Pairing of 12 active neutrons in the orbits above ⁹⁰Zr: quasi-spin bounds

Above a frozen core, the model keeps five levels (d5/2, s1/2, d3/2, g7/2, h11/2) at ε = 0, 1.2, 2, 2.2, 2.9 MeV, with room for Ω = 3, 1, 2, 4, 6 time-reversed pairs. All 12 neutrons are paired (seniority 0). With p_j pairs in level j, and S₊ = Σ S_j₊ creating a pair in any state,
H = 2.4 p₂ + 4 p₃ + 4.4 p₄ + 5.8 p₅ − G S₊S₋, G = 0.5 MeV.
Bound the lowest energy E in this sector.

Bounds are rounded outwards (lower ones down, upper ones up), and the terms that go into them to the safe side. Gaps come from the printed numbers, unless stated otherwise.

The levels are quasi-spins 3/2, 1/2, 1, 2, 3, with S_j₊S_j₋ = p_j(Ω_j − p_j + 1). The Fermi sea p = (3, 1, 2, 0, 0) gives E ≤ 10.4 − 0.5·(3·1 + 1·1 + 2·1) = 7.4. The total quasi-spin is ≤ 8, so its Casimir gives S₊S₋ ≤ 6·11 = 66 and E ≥ 10.4 − 0.5·66 = −22.6. The state φ that attains 66 fills each level to 3/8, and has energy (3/8)·62.8 − 33 ≤ −9.45.

Pair vibrations (RPA). Close the lowest two levels, with four pairs and energy 2.4. Let b = S_j₋/√Ω_j above and S_j₊/√Ω_j below. Then b†b is at most the number of excitations and [b, b†] ≤ 1, so Bogoliubov's sum of squares for true bosons, if stable, still bounds H from below. Give the bosons the coupling 0.097, and bound the other 0.403 of G by the Casimir. The modes solve
3/z + 1/(z − 2.4) + 2/(4 − z) + 4/(4.4 − z) + 6/(5.8 − z) = 1/0.097.
At z = 3.196 the left side is at most 0.9387 + 1.2563 + 2.4876 + 3.3223 + 2.3042 < 1/0.097, so this chemical potential is stable, and the roots below that are ≤ 0.368 and 2.696. Their shifts from the closed levels give the zero-point energy, and the two extra pairs count at the chemical potential, so E ≥ 2.4 + 2·3.196 − (0.368 − 0) − (2.696 − 2.4) − 0.403·66 ≥ −18.47.

Schur complement. The state φ draws 6 of 16 places without replacement, so its energy variance is (6·10/15)·[317.04/16 − (62.8/16)²] ≤ 17.638. Orthogonal to φ the quasi-spin is ≤ 7, so S₊S₋ ≤ 5·10 and H ≥ 10.4 − 0.5·50 = −14.6. The lower root of (−9.45 − E)(−14.6 − E) = 17.638 gives E ≥ −16.96.

Two-level pieces. Write H as a sum of four pieces, each with one step of the spectrum and a share of G, so that E is at least the sum of their minima. With q pairs above level k, a piece is tridiagonal in q, for two quasi-spins that Perron–Frobenius makes maximal.
k | piece | quasi-spins | q | lowest ≥
1 | 2.4 q − 0.19 S₊S₋ | 3/2, 13/2 | 3 to 6 | −2.073
2 | 1.6 q − 0.145 S₊S₋ | 2, 6 | 2 to 6 | −3.252
3 | 0.4 q − 0.04 S₊S₋ | 3, 5 | 0 to 6 | −1.384
4 | 1.4 q − 0.125 S₊S₋ | 5, 3 | 0 to 6 | −5.956
Piece 1 has diagonal (0.36, 1.24, 2.88, 5.28) and off-diagonal −0.19·(√120, √180, 12). Shifted by 2.073, its pivots are 2.43, 1.53, 0.713, 0.060 > 0.
Piece 2 has diagonal (−0.57, −0.42, 0.31, 1.62, 3.51) and off-diagonal −0.145·(√120, √216, √240, √168). Shifted by 3.252, its pivots are 2.68, 1.89, 1.16, 0.525, 0.033 > 0.
Piece 3 has diagonal (−0.24, −0.4, −0.4, −0.24, 0.08, 0.56, 1.2) and off-diagonal −0.04·(√60, √180, √288, √336, √300, √180). Shifted by 1.384, its pivots are 1.14, 0.900, 0.664, 0.450, 0.269, 0.163, 0.81 > 0.
Summing all four, E ≥ −12.67.

Barta. No off-diagonal element of H is positive, so E is at least the least local energy Hψ/ψ of any ψ > 0. With the amplitude Π x_j^p_j on each placement of the 6 pairs, Hψ/ψ = Σ 2ε_j p_j − G[6 + (Σ p_j/x_j)(Σ (Ω_j − p_j) x_j)]. For x = 1, 0.757, 0.597, 0.563, 0.488, the five lowest of the 91 fillings p and the highest are
(0, 0, 0, 0, 6): 34.8 − 0.5·(6 + 12.296·7.203) ≥ −12.49
(3, 1, 2, 0, 0): 10.4 − 0.5·(6 + 7.6711·5.18) ≥ −12.47
(0, 0, 0, 4, 2): 29.2 − 0.5·(6 + 11.2032·6.903) ≥ −12.47
(3, 1, 1, 1, 0): 10.8 − 0.5·(6 + 7.773·5.214) ≥ −12.47
(3, 0, 0, 3, 0): 13.2 − 0.5·(6 + 8.329·5.442) ≥ −12.47
(1, 1, 0, 0, 4): 25.6 − 0.5·(6 + 10.518·6.422) ≥ −11.18
So E ≥ −12.49.

The projected BCS state (S₁₊ + 0.73 S₂₊ + 0.59 S₃₊ + 0.56 S₄₊ + 0.47 S₅₊)⁶|0⟩/6! has a squared norm of about 31.0, the t⁶ coefficient of (1 + t)³ (1 + 0.5329 t) (1 + 0.3481 t)² (1 + 0.3136 t)⁴ (1 + 0.2209 t)⁶. It has ⟨p⟩ ≈ 1.91, 0.472, 0.722, 1.34, 1.55 and, from unrounded values, Σ 2ε_j⟨p_j⟩ ≤ 18.92101 and ⟨S₊S₋⟩ ≥ 61.33152, so E ≤ 18.92101 − 0.5·61.33152 ≤ −11.7447. Barta's least and greatest local energies Hψ/ψ for a converged ψ > 0 (91 components, 10 ms) give −11.7474 ≤ E ≤ −11.7473, with ⟨p⟩ ≈ 1.91, 0.471, 0.720, 1.34, 1.56. That upper bound is a gain of 19.1473 MeV on the sea, of which this projected state misses 0.014%.

The column G = 0.5 gives the gap from each lower bound above to −11.7473, as a share of that gain. The other two use their own gains, and retuned, unrounded bounds.
method | G = 0.125 | G = 0.5 | G = 2 | time
Casimir | 342% | 57% | 12% | <1 ms
bosons | 99% | 35% | 7.9% | 80 ms
Schur | 307% | 27% | 0.31% | <1 ms
two-level pieces | 83% | 4.8% | 0.22% | 30 ms
Barta | 42% | 3.9% | 0.17% | 20 ms